The anatomy of a DQG certificate for singlet ScBr at 3.5 Å, (8e, 9o)

The bond is stretched from 2.38 to 3.5 Å. H is the Coulomb Hamiltonian of 8 electrons in the 9 natural orbitals of a ¹A₁ CASSCF/cc-pVDZ solution, with 24 inner orbitals (13 a₁, 1 a₂, 5 b₁, 5 b₂) kept full. This finite model is defined by its integrals in double precision, and its lower bounds say nothing about the continuum.

Orbitals (C2v labels; outer means beyond the valence shells):
1 (a₁): Br 4sσ
2 (b₁), 3 (b₂): Br 4pπ
4 (a₁): Br 4pσ
5 (a₁): outer Br dσ
6 (b₁), 7 (b₂): outer Br dπ
8 (a₁), 9 (a₂): outer Br dδ

The determinant Φ with occupations |222200000⟩ lies at −3332.1195 hartree. E is H's lowest singlet eigenvalue, in millihartree (mEh) from there, and −E will be called the correlation energy. Which spin and symmetry blocks of the D, Q and G conditions carry the lower bound, and which squares hold its slack?

Energy bounds are rounded outwards (lower ones down, upper ones up). The gaps and percentages that follow come from the printed numbers, except the channels' shares in Φ and Ψ, which are rounded to add up to 100%.

⟨H⟩ is linear in the one- and two-electron density matrices (the moments), so its minimum under conditions that every state obeys is a lower bound, here certified in interval arithmetic. The minimizing moments are called the optimum. With annihilators a, occupations n = a†a and their total N, ⟨B†B⟩ ≥ 0 for any linear combination B of monomials aa (D), a†a† (Q) or a†a (G). For aaa (T1) or a†aa (T2), the three-electron terms cancel in ⟨B†B + BB†⟩ ≥ 0. T2′ is ⟨B†B + CC†⟩ ≥ 0, where C is of type a†aa and B adds single annihilators to it. The moments are spin-invariant, and obey the sum rules ⟨X(N − 8)⟩ = ⟨XS_z⟩ = 0 for X = 1 or a†a. So the 8 electrons form 10 singlet and 18 triplet pairs, and the 10 holes 15 and 30. The singlet operators are P(p,q) = (a_p↑a_q↓ + a_q↑a_p↓)/√2, P(p,p) = a_p↑a_p↓ and C(p,q) = (a†_p↑a_q↑ + a†_p↓a_q↓)/√2, and the triplets are represented by R(p,q) = a_p↑a_q↑ and M(p,q) = a†_p↑a_q↓. Each condition thus splits into a singlet and a triplet channel, which are matrices with a row for each operator.

Full CI (1,380 ¹A₁ functions) gives a state Ψ with the leading weights |222200000⟩ 0.961, |222020000⟩ 0.0038, |212111000⟩ 0.0036, |221110100⟩ 0.0036, |211200011⟩ 0.0036, |211201100⟩ 0.0021 and occupations 1.998, 1.975, 1.975, 1.973, 0.020, 0.015, 0.015, 0.015, 0.015. Ψ proves E ≤ −80.613 and is numerically exact, so a lower bound's gap to that is its own slack. DQG gives E ≥ −95.90 in 0.4 s, a gap of 15.287 mEh, or 19% of the correlation energy.

The multipliers found write H − L = Σ w B†B, with L the bound and w ≥ 0 in mEh, up to the sum rules and the spin average. So in Φ the squares add up to −L = 95.9 mEh. These are the largest, with the leading terms of each normalized B (all such details are uncertified).
block | terms of B that annihilate Φ | its other terms | w | ⟨B†B⟩ in Φ | product
G singlet A₁ | 0.58 C(4,5) + 0.54 C(2,6) − 0.54 C(3,7) + … | 0.11 C(5,4) + 0.09 C(6,2) − 0.09 C(7,3) − 0.05 C(1,1) + 0.04 C(4,4) | 885 | 0.028 | 24.8
G singlet B₁ | 0.56 C(2,8) − 0.56 C(3,9) − 0.49 C(4,6) + … | 0.08 C(8,2) − 0.08 C(9,3) − 0.08 C(6,4) + 0.05 C(5,2) + … | 938 | 0.023 | 21.6
G singlet B₂ | 0.56 C(2,9) + 0.56 C(3,8) − 0.49 C(4,7) + … | 0.08 C(8,3) + 0.08 C(9,2) − 0.08 C(7,4) − 0.05 C(5,3) + … | 938 | 0.023 | 21.6
Q singlet A₁ | 0.83 P†(1,1) + 0.29 P†(4,4) + 0.28 P†(2,2) + … | 0.05 P†(8,8) + 0.05 P†(9,9) + 0.05 P†(6,6) + 0.05 P†(7,7) + 0.05 P†(5,5) | 754 | 0.012 | 9.05
That is 80% of the sum.

In Ψ they add up to the gap, and the bound would be exact if every B annihilated Ψ. These are the largest there.
block | terms of B that annihilate Φ | its other terms | w | ⟨B†B⟩ in Ψ | product
Q singlet A₁ | 0.83 P†(1,1) + 0.29 P†(4,4) + 0.28 P†(2,2) + … | 0.05 P†(8,8) + 0.05 P†(9,9) + 0.05 P†(6,6) + 0.05 P†(7,7) + 0.05 P†(5,5) | 754 | 0.0013 | 0.980
D singlet A₁ | 0.62 P(4,5) + 0.53 P(2,6) − 0.53 P(3,7) + … | 0.02 P(4,4) + … | 237 | 0.0031 | 0.735
G singlet B₁ | 0.56 C(2,8) − 0.56 C(3,9) − 0.49 C(4,6) + … | 0.08 C(8,2) − 0.08 C(9,3) − 0.08 C(6,4) + 0.05 C(5,2) + … | 938 | 0.00065 | 0.610
G singlet B₂ | 0.56 C(2,9) + 0.56 C(3,8) − 0.49 C(4,7) + … | 0.08 C(8,3) + 0.08 C(9,2) − 0.08 C(7,4) − 0.05 C(5,3) + … | 938 | 0.00065 | 0.610
That is 19% of the sum.

Each channel's share of those two sums, over all its squares before rounding, and the bound without it:
channel | rows | in Φ | in Ψ | E ≥ without it | factor on the gap
D singlet | 45 | 10% | 19% | −102.9 | ×1.46
D triplet | 36 | 1% | 21% | −100.21 | ×1.28
Q singlet | 45 | 12% | 9% | −104.9 | ×1.59
Q triplet | 36 | < 1% | < 1% | −95.90 | ×1.00
G singlet | 81 | 70% | 30% | −359 | ×18.2
G triplet | 81 | 7% | 21% | −101.1 | ×1.34

Without the G singlet, the optimum violates G, for example on orbitals 8, 9 [outer Br dδ]. Take B₁ = a†₈↑a₉↑ and B₂ = a†₈↓a₉↓.
rounded mean of | Ψ | optimum
B₁†B₁ = (1−n₈↑)n₉↑ = n₉↑ − n₈↑n₉↑ | 0.006 | −0.002
B₂†B₂ = (1−n₈↓)n₉↓ = n₉↓ − n₈↓n₉↓ | 0.006 | −0.002
B₁†B₂ = a†₉↑a₈↑a†₈↓a₉↓ = −a†₈↓a†₉↑a₉↓a₈↑ | −0.001 | −0.018
The last column's −0.002 for B₁ is already impossible, and the cross term makes it worse. For B = B₁ + B₂, ⟨B†B⟩ = −0.002 − 0.002 − 2×0.018 = −0.040, against 0.010 in Ψ.

Without the Q singlet, the optimum violates Q, for example on orbitals 1 [Br 4sσ], 4 [Br 4pσ] and 5 [outer Br dσ]. Take B₁ = a†₅↑a†₅↓, B₂ = a†₄↑a†₄↓ and B₃ = a†₁↑a†₁↓.
rounded mean of | Ψ | optimum
B₁†B₁ = (1−n₅↑)(1−n₅↓) = 1 − n₅↑ − n₅↓ + n₅↑n₅↓ | 0.9849 | 0.9850
B₂†B₂ = (1−n₄↑)(1−n₄↓) = 1 − n₄↑ − n₄↓ + n₄↑n₄↓ | 0.0064 | 0.0091
B₃†B₃ = (1−n₁↑)(1−n₁↓) = 1 − n₁↑ − n₁↓ + n₁↑n₁↓ | 0.0009 | 0.0045
B₁†B₂ = a₅↓a₅↑a†₄↑a†₄↓ = a†₄↑a†₄↓a₅↓a₅↑ | −0.0614 | −0.0913
B₁†B₃ = a₅↓a₅↑a†₁↑a†₁↓ = a†₁↑a†₁↓a₅↓a₅↑ | −0.0126 | −0.0435
B₂†B₃ = a₄↓a₄↑a†₁↑a†₁↓ = a†₁↑a†₁↓a₄↓a₄↑ | 0.0018 | −0.0008
For B = B₁ + 6B₂ + 5B₃, the last column gives ⟨B†B⟩ = 0.9850 + 36×0.0091 + 25×0.0045 − 12×0.0913 − 10×0.0435 − 60×0.0008 = −0.1535, against 0.4830 in Ψ.

Without the D singlet, the optimum violates D, for example on orbitals 4 [Br 4pσ] and 5 [outer Br dσ]. Take B₁ = a₄↓a₄↑ and B₂ = a₅↓a₅↑.
rounded mean of | Ψ | optimum
B₁†B₁ = n₄↑n₄↓ | 0.979 | 0.981
B₂†B₂ = n₅↑n₅↓ | 0.005 | 0.002
B₁†B₂ = a†₄↑a†₄↓a₅↓a₅↑ | −0.061 | −0.094
In the last column the cross term's size exceeds the Cauchy–Schwarz limit √(0.981×0.002) = 0.044. For B = B₁ + 7B₂, ⟨B†B⟩ = 0.981 + 49×0.002 − 14×0.094 = −0.237, against 0.370 in Ψ.

Without the G triplet, the optimum violates G, for example on orbital 1 [Br 4sσ]. For B = a†₁↑a₁↓, B†B = (1−n₁↑)n₁↓ = n₁↓ − n₁↑n₁↓ has the rounded mean 0.000 in Ψ, but −0.008 in that optimum.

Without the D triplet, the optimum violates D, for example on orbitals 2, 3 [Br 4pπ] and 8, 9 [outer Br dδ]. Take B₁ = a₉↑a₃↑ and B₂ = a₈↑a₂↑.
rounded mean of | Ψ | optimum
B₁†B₁ = n₃↑n₉↑ | 0.0032 | 0.0025
B₂†B₂ = n₂↑n₈↑ | 0.0032 | 0.0025
B₁†B₂ = a†₃↑a†₉↑a₈↑a₂↑ | −0.0025 | −0.0039
In the last column the cross term's size exceeds the Cauchy–Schwarz limit √(0.0025×0.0025) = 0.0025. For B = B₁ + B₂, ⟨B†B⟩ = 0.0025 + 0.0025 − 2×0.0039 = −0.0028, against 0.0014 in Ψ.

Dropping a single symmetry block of G gives these lower bounds, and factors on the gap.
symmetry | rows | singlet | triplet
A₁ | 25 | −214.3 (×8.75) | −100.51 (×1.30)
A₂ | 16 | −98.72 (×1.18) | −96.09 (×1.01)
B₁ | 20 | −192.0 (×7.29) | −97.68 (×1.12)
B₂ | 20 | −192.0 (×7.29) | −97.68 (×1.12)

Adding three-index channels to DQG, one at a time:
added | rows | E ≥ | gap closed | seconds
T1 doublet | 240 | −86.52 | 61% | 0.8
T1 quartet | 84 | −94.67 | 8.0% | 0.4
T2′ doublet | 738 | −80.884 | 98% | 4.4
T2′ quartet | 324 | −85.25 | 70% | 1
all four | 1386 | −80.884 | 98% | 6.2